Rotational levels of ⁹Be¹²⁰Sn up to J = 60

For the ³Σ⁻ state of ⁹Be¹²⁰Sn, with electron spin ignored, let ρ = r/(2.386 Å) > 0 be the scaled bond length and z = 1 − 1/ρ. At rotational quantum number J, in cm⁻¹,

H_J = 0.3533(−d²/dρ² + J(J + 1)/ρ²) + V, V = 127300z² − 182000z³ − 321000z⁴ − 153000z⁵ + 3300000z⁶.

The constant B = 0.3533 belongs to the reduced mass 8.3822 u. V was fitted to CCSD(T)/def2-TZVPP energies from 2.04 to 2.98 Å (rms error 3 cm⁻¹ about its unrounded minimum) and made to keep a single well outside that range; the rounded numbers define H_J.

Bound the lowest eigenvalue E(J) for J ≤ 60, and the rotational constant B₀ = 0.3533⟨1/ρ²⟩ of the J = 0 state. All claims are about this model, not about experiment.

Bounds, including the coefficients of linear ones, the range of B₀'s percentage change and any figure marked "at least", are rounded outwards (lower ones down, upper ones up). Gaps and percentages come from the printed numbers.

By Sturm's theorem V ≥ 65770z² for all z < 1. The right side is Kratzer's potential, 65770/ρ² − 131540/ρ + 65770. Its 1/ρ² term joins the centrifugal one, leaving a Coulomb problem at any J. With g = 65770/0.3533 = 186159.072 and n = ½ + √(g + (J + ½)²),

E(J) ≥ 65770·(1 − g/n²).

At J = 0, n = 431.961843 and E ≥ 152.2; at J = 60, n = 436.182593 and E ≥ 1416.0. The curve 65600z², also under V and with its own g = 185677.894, gives a lower bound β on the next level when n is raised by 1.

Trial functions ρ^p exp(−bρ) have rational moments. For J = 0 take p = 595.1 and b = 593, so that (1190.2 − k)⟨zᵏ⁺¹⟩ = (4.2 − 2k)⟨zᵏ⟩ + k⟨zᵏ⁻¹⟩ and ⟨z⟩ = 0.00353, ⟨z²⟩ = 0.000847430, ⟨z³⟩ = 6.082×10⁻⁶, ⟨z⁴⟩ = 2.13×10⁻⁶, ⟨z⁵⟩ = 1.37×10⁻⁸ and ⟨z⁶⟩ = 8.93×10⁻⁹. The kinetic energy is 0.3533·593²/1189.2 = 104.472 and ⟨V⟩ = 107.878 − 1.107 − 0.684 − 0.002 + 0.029. The sum ε, rounded up below, is an upper bound, and with the variance σ² Temple's lower bound is ε − σ²/(β − ε).

J | Kratzer's bound | p | b | ε | σ² | β | Temple's bound
0 | 152.2 | 595.1 | 593 | 210.59 | 119 | 454.4 | 210.09
15 | 236.6 | 594.5 | 592 | 294.80 | 120 | 538.2 | 294.30
30 | 478.0 | 593.6 | 590 | 536.28 | 122 | 777.9 | 535.77
45 | 873.0 | 589.5 | 584 | 933.15 | 127 | 1170.2 | 932.60
60 | 1416.0 | 584.2 | 576 | 1482.31 | 134 | 1709.4 | 1481.71

At J = 60 the gap between the bounds, relative to the rotational energy 1272, is 5.2% with Kratzer's curve (200 ms) and 0.047% with Temple's (60 ms, given β). Mixing in the powers ρ^(p−2) to ρ^(p+2) gives [1482.18942, 1482.19036], or 7.4×10⁻⁵% (5 ms, given β, p and b), and with ρ^(p−4) to ρ^(p+4) the gap is 2.4×10⁻⁷% (7 ms). Those nine functions give 210.489224 ≤ E(0) ≤ 210.489226, 294.701738 ≤ E(15) ≤ 294.701740, 536.172606 ≤ E(30) ≤ 536.172609, 933.036900 ≤ E(45) ≤ 933.036903 and 1482.190247 ≤ E(60) ≤ 1482.190250.

H_J is linear in λ = J(J + 1), so E is a minimum of linear functions and concave in λ. It lies above the chord from λ = 0 to 3660, and below the line given by the J = 0 trial function, whose ⟨1/ρ²⟩ is 1186²/(1190.2·1189.2). For all 61 values of J at once,

210.489 + 0.347459λ ≤ E(J) ≤ 210.59 + 0.351106λ.

At J = 30 (λ = 930) this reads 533.62587 ≤ E ≤ 537.11858. The chord loses 2.5 there, against 58 for Kratzer's curve.

B₀ is the slope at λ = 0, so it lies between the slopes of the chords on either side. The operator is just as well defined for the unphysical λ = ±¼. Thirteen functions give E ≥ 210.401444042 at λ = −¼, E ≤ 210.489225247 at 0 and E ≥ 210.577006322 at ¼, so 0.35112430 ≤ B₀ ≤ 0.35112482. Zero-point motion thus changes the rotational constant of ⁹Be¹²⁰Sn by −0.6159% to −0.6156%. Dunham's first-order estimate, with ω = 2√(0.3533·127300) and a₁ = −182000/127300 − 2, is B + 3B²(1 + a₁)/ω = 0.3511549, too high by at least 3.0×10⁻⁵.

Concavity also makes the rigid rotor E(0) + B₀λ an upper bound. Its certified excess, beside the usual centrifugal estimate (0.3533²/127300)λ², is:

J | excess | estimate
15 | [0.05731, 0.05745] | 0.056478
30 | [0.86221, 0.86271] | 0.8481
45 | [4.2796, 4.2808] | 4.2015
60 | [13.4139, 13.4159] | 13.135

At J = 60 the estimate is too low by at least 0.27.

Gaps and ratios use the printed bounds unless stated. Intermediate decimals and uncertified values are each rounded from full precision.